Weighted clusters for the mixed-spin (1/2, 1) Heisenberg model on the two-sublattice square lattice

Spins 1/2 (A sites) and 1 (B sites) sit on the infinite square lattice. Its 2D cell has two sites (A, B), and B(1,0) is B shifted by (1,0) cells. Each cell's four bonds are equivalent, with J = 1: A–B, A–B(1,0), A–B(0,1), A–B(1,1).
H = Σ J Sᵢ·Sⱼ counts each bond once, with ħ = 1. Bound the ground-state energy per site, e.

Bounds are rounded outwards (lower ones down, upper ones up), and a tiny safety margin can shift even round values. Unless stated otherwise, gaps and percentages come from the printed numbers.

Let c be the mean of ⟨S·S⟩ over the bonds. Then e = 2c. Adding angular momenta shows 4c ≥ −5/2 on a four-arm star (A, B, B(1,0), B(0,1), B(1,1)). Multiplying by 0.5 gives e ≥ −1.2500.

Any state bounds e from above. These repeat a unit along the given cell vectors, perhaps with commuting or disjoint gates on top, so that interval arithmetic can evaluate them on the infinite lattice.
optimized unit | repeated by | e ≤
two unentangled spins | (1,0) (0,1) | −1 + 10⁻⁶
two spins with 4 commuting gates exp(−iθSᶻSᶻ), one a bond, in local axes | (1,0) (0,1) | −1.1799
two 12-site clusters | (4,0) (1,3) | −1.1435
two 12-site clusters joined by eight 3-site gates | (3,0) (0,4) | −1.1959

For Anderson's cluster bound, spread one cell's total coupling, 4 for c, over the matching terms in a cluster, to make an operator W. Averaged over its symmetry copies, ⟨W⟩ = 2e in the ground state, so e ≥ λ/2 for its lowest eigenvalue λ. The weights can be tuned, and other terms added with weights that cancel over equivalent places, since neither changes that average. These are six of 44 clusters tried with tuned weights, each the best trade-off of bound and simplicity in its size range, except IV, picked as a weaker contrast:
I, A with two of its four neighbours: A, B(1,0), B(0,1)
II, A with its four neighbours: A, B, B(1,0), B(0,1), B(1,1)
III, a bond with four of its six neighbours: A, B, A(−1,−1), B(1,1), B(1,0), B(0,1)
IV, B with its four neighbours and four further sites: B, A, A(−1,0), A(0,−1), A(−1,−1), B(1,0), B(−1,0), B(0,1), B(0,−1)
V, a square with four of its eight neighbours and two further sites: A, B, A(−1,0), B(0,1), B(1,0), B(−1,0), B(1,1), B(−1,1), A(1,0), A(−2,0)
VI, a square with its eight neighbours: A, B, A(−1,0), B(0,1), A(0,1), A(0,−1), A(−1,1), A(−1,−1), B(1,0), B(−1,0), B(1,1), B(−1,1)

The table has certified lower bounds on e, with the number of free weights in brackets. The gap is from a row's best bound to the best trial state's energy, relative to that energy's magnitude, 1.1959.
cluster | sites | bonds | equal weights | tuned weights | added pair terms | added four-site terms | gap | seconds
I | 3 | 2 | −1.5001 | none free | none free | not run | 25% | <0.1
II | 5 | 4 | −1.2501 | none free | none free | none free | 4.5% | <0.1
III | 6 | 5 | −1.3596 | −1.2501 (3) | −1.2501 (7) | −1.2501 (12) | 4.5% | 0.2
IV | 9 | 12 | −1.3071 | −1.3039 (1) | none free | none free | 9.0% | 0.2
V | 10 | 12 | −1.3147 | −1.2432 (2) | −1.2282 (8) | −1.2280 (34) | 2.7% | 2
VI | 12 | 16 | −1.3256 | −1.2410 (3) | −1.2229 (12) | not run | 2.3% | 8
On VI, tuned weights close 65% of the gap from −1.3256 and added pair terms 14%. The 6 sites of III beat the 9 of IV by 0.0538.

Number the sites of V from 1 to 10. Each row's terms share its weight evenly.
for | terms | equal weight | mean in a ground state of that W | tuned weight
c | 1–2, 1–4, 2–3, 3–4 | 4/3 | −0.608 | 2.1
c | 1–5, 1–7, 3–6, 3–8 | 4/3 | −0.617 | 1.9
c | 5–9, 6–10, 7–9, 8–10 | 4/3 | −0.747 | 0
Equal weights let c be −0.747 on 5–9 but −0.608 on the equivalent 1–2. Tuning gives these two terms the weights 0 and 0.53, and both means become −0.622 in a mixture of the tuned W's lowest states. For total Sᶻ = 4, 5, 6, 7, 8, W's lowest levels are −2.4871, −2.4871, −2.4871, −0.3986, 2.0000, and no other sector goes below the least of them. With these rounded weights, interval Cholesky factorization proves W ≥ −2.4872, so e ≥ −1.2436. The table's −1.2432 comes from a separate certificate, with the weights tuned to seven decimals.

That optimum still tells apart operators that the lattice makes equivalent. Added terms equalize the sets (a), (b) and (c) in turn, each the best of up to four tried, using four of the six further free weights.
set | added terms | mean just before its turn | weight
(a) | S·S on 2–4 | 1.000 | 0.231
(a) | S·S on 2–5, 2–6, 4–7, 4–8 | 0.975 | −0.506
(a) | S·S on 5–7, 6–8 | 1.000 | 0.275
(b) | S·S on 1–6, 1–8, 3–5, 3–7 | −0.415 | 0.359
(b) | S·S on 2–9, 2–10, 4–9, 4–10 | −0.555 | −0.359
(c) | S·S on 1–3 | 0.220 | 0.667
(c) | S·S on 1–9, 3–10 | 0.213 | −0.667
The three earlier weights are now 2.167, 1.753, 0.08. With this rounding, W ≥ −2.4564, so e ≥ −1.2282, a gain of 0.0154. With unrounded weights, the three steps bring 40%, 52% and 8% of the gain.

The best lower bound is the table's entry for VI with added pair terms, whose certificate isn't printed. So −1.2229 ≤ e ≤ −1.1959, which is 0.1959 to 0.2229 below the unentangled state's −1. Quantum Monte Carlo on 968 sites at temperature 1/20 gives an uncertified −1.2065 ± 0.0002, 61% of the way from the lower bound to the upper.